The mean square radius and mean inverse radius of the relative motion of two trapped electrons, for l = 1

One particle moves in the 3D continuum with H = −½∇² + V, where V = 1/r + r²/2. Its lowest state with angular momentum l = 1 is ψ, with energy E₀. Enclose the mean square radius ⟨r²⟩ and the mean inverse radius ⟨1/r⟩, using trial functions that are r exp(−κr) times a polynomial of n terms. Bounds are rounded outwards. Widths are taken from the printed bounds; other table entries, intermediate steps and diagnostics use unrounded values.

The bound τ is rounded up, except where it multiplies another number. The table's energies E are rounded up too.

Dropping the repulsion leaves an oscillator, so the second l = 1 level is at least β = 9/2.

Take the radial trial function φ = (1 + 10r)g, with g = r exp(−9r/4). Averages over the density g²r² are [rᵏ] = (k + 4)!/(24×(9/2)ᵏ). Hφ = hg, with h = −29/(2r) + 2399/32 − 405r/16 + r²/2 + 5r³. The squared norm is 1 + 200/9 + 4000/27 = 4627/27, while [(1 + 10r)h] = −261/16 − 2241/32 + 28975/36 − 10105/27 + 5600/243 + 448000/2187 = 40041359/69984 ≈ 572.150 and [h²] ≈ 2005.20. So E ≈ 3.3387, which before rounding leaves the variance σ² ≈ 0.55419. By Temple and Eckart, φ's angle to ψ has tan θ ≤ τ = σ/(β − E) = 0.74444/1.1613 ≈ 0.642.

A small angle alone does not bound an unbounded A. But expanding ⟨ψ|A|φ⟩ about either state shows that their means differ by at most τ(Δ + Δ_ψ), where Δ and Δ_ψ are the standard deviations of A in φ and ψ. For A = r², φ has ⟨A⟩ = 1000040/374787 ≈ 2.668 and ⟨A²⟩ ≈ 11.605, so Δ = 2.118. The gap limits ψ's spread: Aψ's excited part has the energy ½⟨A′²⟩, so Δ_ψ² ≤ ⟨A′²⟩/(2(β − E)) = 1.722⟨r²⟩. The unknown X = ⟨r²⟩ then obeys X ≤ 4.026 + 0.8412√X, so X ≤ 6.105. From below, A ≥ 0 is enough (Weinhold): ⟨A⟩ ≥ ⟨ψ|A|φ⟩²/2.668 ≥ (2.668 − 0.6410×2.118)²/(2.668(1 + τ²)) ≈ 0.4562.

For A = 1/r, φ has ⟨A⟩ = 28563/37016 ≈ 0.7716 and ⟨A²⟩ = 53649/74032, so Δ = 0.3595. As V ≥ 0, the kinetic energy obeys T ≤ H, and Hardy's 1/r² ≤ 8T/9 gives Δ_ψ² ≤ 2.968 − ⟨A⟩² ≤ 1.702², with the lower bound found next. So ⟨A⟩ ≤ 0.7716 + 0.6410×(0.3595 + 1.702) ≈ 2.10. From below, A ≥ 0 is enough (Weinhold): ⟨A⟩ ≥ ⟨ψ|A|φ⟩²/0.7716 ≥ (0.7716 − 0.6410×0.3595)²/(0.7716(1 + τ²)) ≈ 0.2690.

Each row takes the round κ with the least τ, in a range set by a numerical estimate of ⟨r⟩, with round coefficients up to n = 2 and Ritz vectors beyond, all evaluated in exact rationals. The times leave out the search:
n | κ | ms | E | σ | τ | ⟨r²⟩ in φ | in ψ | ⟨1/r⟩ in φ | in ψ
1 | 3/2 | 0.3 | 3.54167 | 1.44 | 1.51 | 3.333 | [0.0, 17.0] | 0.7500 | [0.00, 4.07]
2 | 9/4 | 0.6 | 3.33868 | 0.744 | 0.642 | 2.668 | [0.45, 6.11] | 0.7716 | [0.26, 2.10]
3 | 8/3 | 1 | 3.25496 | 0.406 | 0.327 | 3.062 | [1.64, 4.66] | 0.6876 | [0.46, 1.32]
4 | 10/3 | 1 | 3.22804 | 0.255 | 0.201 | 2.929 | [2.13, 3.80] | 0.6891 | [0.56, 1.07]
6 | 13/3 | 2 | 3.22040 | 0.0922 | 0.0721 | 2.885 | [2.62, 3.18] | 0.6890 | [0.647, 0.822]
8 | 10/3 | 5 | 3.21935 | 0.0268 | 0.0210 | 2.875 | [2.80, 2.96] | 0.6889 | [0.677, 0.728]
12 | 7/2 | 7 | 3.21932 | 0.00223 | 0.00175 | 2.875 | [2.868, 2.882] | 0.6889 | [0.6879, 0.6921]

The last intervals are 0.49% and 0.61% of their middles wide. Finite differences (uncertified) give ⟨r²⟩ = 2.875 and ⟨1/r⟩ = 0.6889, and the rest of the spectrum from 5.16, so β keeps 66% of the gap. The worked φ's true tan θ is 0.18, against 0.65. For ⟨r²⟩, the true Δ_ψ is 1.72, against the last row's bound of 2.13.